Dicke model of 50 + 20 + 2 qubits with a direct dipole coupling

Qubits with Pauli matrices X, Y, Z form groups of N = 50, 20 and 2, and Σₛ sums over group s. They couple to an untruncated mode through q = a + a† and yₛ = ΣₛXᵢ/√Nₛ. In units of a's quantum,
H = a†a + 0.125Σ₁Zᵢ + 0.25Σ₂Zᵢ + 2Σ₃Zᵢ + 0.6qy₁ + 0.6qy₂ + 0.25qy₃ + 0.1y₂y₃.
Enclose the ground energy E over all spin sectors, and ⟨q²⟩.

Bounds are rounded outwards (lower ones down, upper ones up), and product states' energies are rounded up. Gaps come from the printed numbers.

With |A|² = A†A, a†a = |a − a†|²/4 + q²/4 − 1/2, so the commuting coordinates x = (q, y₁, y₂, y₃) have the potential xᵀKx/4, with K = [1, 1.2, 1.2, 0.5; 1.2, 0, 0, 0; 1.2, 0, 0, 0.2; 0.5, 0, 0.2, 0]. The qubits' splittings are Δ = 0.25, 0.5, 4. If each group were an oscillator (Holstein–Primakoff), the squared frequencies would be the eigenvalues of diag(1, 0.25, 0.5, 4)(K + diag(0, 0.25, 0.5, 4)), so z⁴ − 17.3125z³ + 19.168125z² + 12.066875z − 1.871825 = 0 and z ≈ −0.539, 0.131, 1.65, 16.1. A negative root means that ⟨X⟩ = 0 is unstable at large N, so there is no estimate. A product state with ⟨X⟩ = 0.995, 0.991, 0.742, and each mode in its best Gaussian state, gives E ≤ −54.53103. Ritz's method on 1911 permutation-symmetric states about it gives E ≤ −54.53793, a gain of C ≈ 0.00690.

From below, subtract |A|²/4 for one operator A on each mode and each qubit, as if the ground state were a Gaussian in x.
For a: A = (a − a†) + 0.9876q + 1.2538y₁ + 1.1608y₂ + 0.1364y₃. Its commutator leaves (0.9876 − 1)/2 = −0.0062.
For a qubit of group 1: A = −icY + 1.5612(X − y₁/√50) + (0.0216q + 0.3175y₁ − 0.4331y₂ − 0.001y₃)/√50. Its own X has the weight 1.5612 + (0.3175 − 1.5612)/50 = 1.536326, so c = 0.25/1.536326 ≈ 0.162726 makes the commutator supply 0.125Z. In the sum over the group, Σ(X − y/√N)² = N − y² and its cross terms cancel, so the group costs 50(c² + 1.5612²)/4 ≤ 30.79782.
For a qubit of group 2: A = −icY + 1.9545(X − y₂/√20) + (0.0399q − 0.8713y₁ + 1.5113y₂ + 0.0005y₃)/√20. Its own X has the weight 1.9545 + (1.5113 − 1.9545)/20 = 1.93234, so c = 0.5/1.93234 ≈ 0.258754, and the cost is 20(c² + 1.9545²)/4 ≤ 19.43512.
For a qubit of group 3: A = −icY + 2.4441(X − y₃/√2) + (0.1496q − 0.0697y₁ + 0.0165y₂ + 2.4402y₃)/√2. Its own X has the weight 2.4441 + (2.4402 − 2.4441)/2 = 2.44215, so c = 4/2.44215 ≈ 1.6379, and the cost is 2(c² + 2.4441²)/4 ≤ 4.32818.
Let W's rows be the linear forms in x that end each A. What is left of K is
K + diag(0, 1.5612², 1.9545², 2.4441²) − WᵀW = [0.00020751, 0.00008111, 0.00017961, 0.00023909; 0.00008111, 0.00050297, 0.00004395, −0.00018323; 0.00017961, 0.00004395, 0.00073806, 0.00021483; 0.00023909, −0.00018323, 0.00021483, 0.00044256].
That is positive semidefinite, with the nonzero pivots 2.1e-4, 4.7e-4, 5.8e-4, 4.5e-6, so E ≥ −0.0062 − 30.79782 − 19.43512 − 4.32818 = −54.56732.

With more digits, and with parts of W left out:
restriction | lower bound | gap/C | time
no x in the mode's A (adiabatic) | −55.032 | 72 | 20 ms
W diagonal | −56.499 | 284 | 20 ms
no q in the qubits' A | −54.580 | 6.1 | 20 ms
no y in the mode's A | −55.031 | 71 | 20 ms
no restriction | −54.55772 | 2.9 | 20 ms

Re-optimized squares give H + 0.01q² ≥ −52.58891 and H − 0.01q² ≥ −56.69555. Subtracting E ≤ −54.53793 and dividing shows 194.902 ≤ ⟨q²⟩ ≤ 215.762 in the ground state, where a's vacuum has 1.

With one thing changed, and C taken afresh in each row:
change | product state's ⟨X⟩ | its energy | oscillator estimate | E | gap/C
mode–qubit couplings × 0.25 | 0, 0, 0 | −15.250000 | −15.292870 | [−15.292689, −15.292649] | 9.4e-4
× 0.5 | 0.902, 0.853, 0.136 | −18.695 | unstable | [−18.769, −18.724] | 1.6
× 0.75 | 0.983, 0.972, 0.473 | −32.693 | unstable | [−32.733, −32.705] | 2.3
× 1.5 | 0.999, 0.998, 0.939 | −119.5886 | unstable | [−119.6056, −119.5919] | 4.2
× 2 | 1, 0.999, 0.98 | −211.7957 | unstable | [−211.8975, −211.8878] | 0.11
each N × 4 | 0.995, 0.991, 0.742 | −218.1241 | unstable | [−218.1518, −218.1321] | 2.5
each N × 20 | 0.995, 0.991, 0.742 | −1090.620 | unstable | [−1090.655, −1090.635] | 1.3